When does the tail 1/r⁶ − 1/r⁷ outside a hard core first bind in the d wave? Pointwise and averaged bounds

Take H = −∇² − g v(r) (ħ = 1, mass ½) in the continuum in three dimensions, with v(r) = 1/r⁶ − 1/r⁷ outside a hard core at r = 1, where the wavefunction vanishes. Bound states with ℓ = 2 appear at g = g₁, g₂, …. Write the radial function at zero energy as f/r³, and bound g₁ by iterating from f₀ = 1. Compare the start 1 − 1/r⁴, and the case of ℓ = 3.

Bounds are rounded outwards (lower ones down, upper ones up), and Temple's parameter ρ is rounded down. Errors and gaps come from the printed numbers.

Let h = Gf be the bounded solution of −h″ + 4h′/r = v f with h(1) = 0. G has a positive kernel and eigenvalues 1/gⱼ, so g₁ lies between the extremes of f/Gf for any positive f (Collatz–Wielandt). Put fₙ₊₁ = Gfₙ.

v f₀ = 1/r⁶ − 1/r⁷
f₁ = 7/900 − 1/(36r⁴) + 1/(50r⁵)
f₀/f₁ has its minimum 1/(7/900) = 900/7 ≈ 128.57 at r = ∞, and diverges at r = 1. Indeed f₀ − (900/7)f₁ = z⁴(25 − 18z)/7 ≥ 0, with z = 1/r.
v f₁ = 7/(900r⁶) − 7/(900r⁷) − 1/(36r¹⁰) + 43/(900r¹¹) − 1/(50r¹²)
f₂ = 643/16380000 − 7/(32400r⁴) + 7/(45000r⁵) + 1/(3744r⁸) − 43/(113400r⁹) + 1/(7500r¹⁰)
f₁/f₂ has its minimum (7/900)/(643/16380000) = 127400/643 ≈ 198.13 at r = ∞, and has its maximum, from the slopes, (1/90)/(107/3685500) = 40950/107 ≈ 382.71 at r = 1. Then f₃ and f₄ are found in the same way, but not written out.

G is symmetric, so aᵢ₊ⱼ = ∫₁^∞ v fᵢ fⱼ dr/r⁴ depends only on i + j, and each aₖ/aₖ₊₁ is a Rayleigh quotient above g₁.
a₀ = 1/9 − 1/10 = 1/90 ≈ 0.01111111
a₁ = 7/8100 − 7/9000 − 1/468 + 43/12600 − 1/750 = 107/3685500 ≈ 0.00002903270, a₀/a₁ = 40950/107 ≈ 382.7103
a₂ ≈ 1.0481952×10⁻⁷, a₁/a₂ = 31104900/112301 ≈ 276.9779
a₃ ≈ 4.0344136×10⁻¹⁰, a₂/a₃ ≈ 259.8135
a₄ ≈ 1.5800899×10⁻¹², a₃/a₄ ≈ 255.3281

Temple's inequality needs a number ρ ≤ g₂. Here Tr G = ∫₁^∞ r v (1 − 1/r⁵) dr/5 = 7/900 ≈ 0.0077778, so g₁ ≤ a₁/a₂ ≤ 277 gives g₂ ≥ 1/(7/900 − 1/277) ≥ 239, which is no use, being below g₁. Likewise Tr G² = 83/4606875 ≈ 0.000018017 gives g₂ ≥ 447. With ρ = 447, g₁ ≥ (ρaₖ₊₁ − aₖ)/(ρaₖ₊₂ − aₖ₊₁) if the numerator is positive, and k = 0 gives about 0.00186650/0.0000178216. The row for fₙ gives the extremes of fₙ₋₁/fₙ, and then Temple's lower and Rayleigh's upper bound from the unrounded moments up to a₂ₙ, each pair with its relative gap.

iterate | least ratio | greatest | gap/g₁ | Temple | Rayleigh | gap/g₁
f₁ | 128 | none | open | 104 | 277 | 68%
f₂ | 198 | 383 | 73% | 249.3 | 255.4 | 2.4%
f₃ | 231 | 277 | 18% | 252.99 | 253.56 | 0.22%
f₄ | 245.0 | 259.9 | 5.9% | 253.310 | 253.370 | 0.024%

A validated node count gives 253.3473 < g₁ < 253.3474, and g₂ ≈ 762.4. Measured from the middle of that interval, the last step divided the least ratio's error by 2.7 and Rayleigh's by 9.4. Knowing g₂ ≥ 762 would raise Temple's bound at f₂ to 253.06, and cut its error from 1.6% to 0.11%.

Starting instead from f₀ = 1 − 1/r⁴:
v f₀ = 1/r⁶ − 1/r⁷ − 1/r¹⁰ + 1/r¹¹
f₁ = 111/18200 − 1/(36r⁴) + 1/(50r⁵) + 1/(104r⁸) − 1/(126r⁹)
f₀/f₁ has its minimum 1/(111/18200) = 18200/111 ≈ 163.96 at r = ∞, and has its maximum, from the slopes, 4/(23/4095) = 16380/23 ≈ 712.17 at r = 1. Indeed f₀ − (18200/111)f₁ = z⁴(1 − z)(3551 + 275z + 275z² + 275z³ − 1300z⁴)/999 ≥ 0, with z = 1/r. Then f₂ is found in the same way, but not written out.
a₀ = 1/9 − 1/10 − 2/13 + 1/7 + 1/17 − 1/18 = 236/69615 ≈ 0.003390074
a₁ ≈ 0.000012254524, a₀/a₁ ≈ 276.6386
a₂ ≈ 4.7147237×10⁻⁸, a₁/a₂ ≈ 259.9203
So a₁/a₂ gives g₁ ≤ 260.0, an error of 2.6% instead of 9.3%, and f₁/f₂ lies between 216 and 303, a gap of 34% instead of 73%.

For ℓ = 3, the radial function is f/r⁴, −h″ + 6h′/r = v f with h(1) = 0, and aᵢ₊ⱼ = ∫₁^∞ v fᵢ fⱼ dr/r⁶. From f₀ = 1:
v f₀ = 1/r⁶ − 1/r⁷
f₁ = 1/165 − 1/(44r⁴) + 1/(60r⁵)
f₀/f₁ has its minimum 1/(1/165) = 165 at r = ∞, and diverges at r = 1. Indeed f₀ − 165f₁ = z⁴(15 − 11z)/4 ≥ 0, with z = 1/r.
v f₁ = 1/(165r⁶) − 1/(165r⁷) − 1/(44r¹⁰) + 13/(330r¹¹) − 1/(60r¹²)
f₂ = 127/5553900 − 1/(7260r⁴) + 1/(9900r⁵) + 1/(5280r⁸) − 13/(47520r⁹) + 1/(10200r¹⁰)
f₁/f₂ has its minimum (1/165)/(127/5553900) = 33660/127 ≈ 265.04 at r = ∞, and has its maximum, from the slopes, (1/132)/(37/2962080) = 22440/37 ≈ 606.49 at r = 1.
a₀ = 1/11 − 1/12 = 1/132 ≈ 0.007575758
a₁ = 1/1815 − 1/1980 − 1/660 + 13/5280 − 1/1020 = 37/2962080 ≈ 0.00001249122, a₀/a₁ = 22440/37 ≈ 606.4865
a₂ = 1297/43335230400 ≈ 2.992946×10⁻⁸, a₁/a₂ = 541310/1297 ≈ 417.3554
a₃ ≈ 7.7987756×10⁻¹¹, a₂/a₃ ≈ 383.7713
a₄ ≈ 2.0855307×10⁻¹³, a₃/a₄ ≈ 373.9468
Tr G² = 1/111078 ≈ 9.0027×10⁻⁶ and g₁ ≤ a₁/a₂ ≤ 417.4 allow ρ = 553. Temple's quotient at f₂ is about (1.31978×10⁻⁸)/(3.73421×10⁻¹¹), so the moments give 353 ≤ g₁ ≤ 374.0, while f₁/f₂ lies between 265 and 607. These gaps are 5.7% and 93% of the node count's g₁ ≈ 368.6.